The one-dimensional soft-Coulomb model of [H–He–H–H]⁺

Four electrons on a continuous line repel by w(r) = 1/√(r² + 0.5625), in atomic units. Fixed nuclei of charges 1, 2, 1 and 1 at x = −4.5, −2, 0.5 and 4.5 attract each with v(x) = −1/√((x + 4.5)² + 0.5625) − 2/√((x + 2)² + 0.5625) − 1/√((x − 0.5)² + 0.5625) − 1/√((x − 4.5)² + 0.5625). E is the lowest triplet. Nuclear repulsion is not included.

Bounds, including those on v, orbital energies and Onsager's cost, are rounded outwards (lower ones down, upper ones up). Gaps and the percentage recovered come from the printed numbers.

Cutting the line at ±12 with Neumann conditions can only lower E, and v ≥ −0.473 outside. With one, two, three or four electrons out there, their repulsion dropped and the rest bounded as below, the energy is at least −6.212 − 0.473 = −6.685, −4.919 − 2 × 0.473 = −5.865, −2.887 − 3 × 0.473 = −4.306 or −4 × 0.473 = −1.892. So a lower bound for |x| < 12 holds on the whole line, up to −6.685.

At the nuclei, v(−4.5) = −4/3 − 2/√6.8125 − 1/√25.5625 − 1/√81.5625 = −2.408, v(−2) = −1/√6.8125 − 8/3 − 1/√6.8125 − 1/√42.8125 = −3.586, v(0.5) = −1/√25.5625 − 2/√6.8125 − 4/3 − 1/√16.5625 = −2.543 and v(4.5) = −1/√81.5625 − 2/√42.8125 − 1/√16.5625 − 4/3 = −1.995. Inside the cuts, orbitals 1 to 5 have energies of at least −2.887, −2.185, −1.905, −1.572, −1.406. Dropping w gives E ≥ −2 × 2.887 − 2.185 − 1.905 = −9.864.

Onsager: w is positive definite, so the four electrons with countercharges 0.7, 1.4, 0.8 and 0.6 at −4.5, −2, 0.5 and 4.5 have energy ≥ 0, self-terms included. In place of their repulsion, v becomes −0.3/√((x + 4.5)² + 0.5625) − 0.6/√((x + 2)² + 0.5625) − 0.2/√((x − 0.5)² + 0.5625) − 0.4/√((x − 4.5)² + 0.5625), at a cost of ½(4 + 0.7² + 1.4² + 0.8² + 0.6²)w(0) + 2.1w(2.5) + 0.48w(4) + 0.56w(5) + 0.84w(6.5) + 0.42w(9) ≤ 6.175. The new levels inside the cuts give E ≥ −2 × 0.754 − 0.504 − 0.431 − 6.175 = −8.618, recovering 46% of w's effect (about 2.68).

A preliminary trial state gives E ≤ −7.17. Bazley's inequality w ≥ P[P(w + c)⁻¹P]⁻¹P − c holds for any projection P and shift c > 0. If P keeps the orbital products with energy under the cutoff −7.17 + 6c, all others stay at or above −7.17, and a finite matrix gives the bound. Projected singly, the pairs in the orbitals (1,1,2,3), even or odd under exchange, would trade means for harmonic means:
pair | number | ⟨w⟩ | 1/⟨1/(w + 0.02)⟩ − 0.02
(1,1) even | 1 | 0.930 | 0.809
(1,2) odd | 1.5 | 0.591 − 0.104 ≈ 0.487 | 0.420
(1,2) even | 0.5 | 0.591 + 0.104 ≈ 0.695 | 0.551
(1,3) odd | 1.5 | 0.492 − 0.052 ≈ 0.440 | 0.383
(1,3) even | 0.5 | 0.492 + 0.052 ≈ 0.544 | 0.404
(2,3) odd | 1 | 0.534 − 0.214 ≈ 0.320 | 0.255
First order is about −9.864 + 0.930 + 1.5 × 0.487 + 0.5 × 0.695 + 1.5 × 0.440 + 0.5 × 0.544 + 0.320 ≈ −6.604. The cutoff −7.05 keeps 162 triplets and gives −7.216. The best trial state's main configurations in the first eight orbitals have these uncertified weights.
orbitals | energy | in that matrix's lowest state | in the best trial state
(1,1,2,4) | −2 × 2.887 − 2.185 − 1.572 = −9.531 | 0.5589 | 0.5413
(1,1,2,5) | −2 × 2.887 − 2.185 − 1.406 = −9.365 | 0.1192 | 0.1157
(1,2,3,4) | −2.887 − 2.185 − 1.905 − 1.572 = −8.549 | 0.0917 | 0.1088
(1,1,4,5) | −2 × 2.887 − 1.572 − 1.406 = −8.752 | 0.0814 | 0.0831
(1,1,3,4) | −2 × 2.887 − 1.905 − 1.572 = −9.251 | 0.0530 | 0.0492
(1,1,2,3) | −2 × 2.887 − 2.185 − 1.905 = −9.864 | 0.0515 | 0.0487
(1,2,3,5) | −2.887 − 2.185 − 1.905 − 1.406 = −8.383 | 0.0155 | 0.0186
all others | – | 0.0288 | 0.0346

Rayleigh–Ritz with walls at ±12 gives upper bounds, and gaps are relative to w's effect, 2.68.
c | cutoff | Neumann states | lower | upper | gap | time
0.02 | −7.05 | 162 | −7.216 | −7.180 | 1.3% | 90 ms
0.15 | −6.27 | 408 | −7.201 | −7.184 | 0.63% | 0.17 s
0.3 | −5.37 | 983 | −7.1944 | −7.1864 | 0.30% | 0.59 s
At the fixed cutoff −6.27, c = 0.0075 gives −7.206, c = 0.075 gives −7.203, c = 0.15 gives −7.201 and c = 0.165 gives only the omitted states' −6.27 − 6 × 0.165 = −7.26. Altogether −7.1944 ≤ E ≤ −7.1864.

Moving the four nuclei gives:
spacings | nuclear repulsion | that plus E
1.5, 1.5, 3 | 4w(1.5) + 2w(3) + 2w(4.5) + w(6) = 3.6357 | [−4.821, −4.808]
2, 2, 3.5 | 2.8907 | [−4.863, −4.847]
2.5, 2.5, 4 | 2.39242 | [−4.8020, −4.7939]
3, 3, 4.5 | 2.0384 | [−4.741, −4.724]
4, 4, 5.5 | 1.5713 | [−4.646, −4.626]
So along this path the total has a local minimum between (1.5, 1.5, 3) and (2.5, 2.5, 4).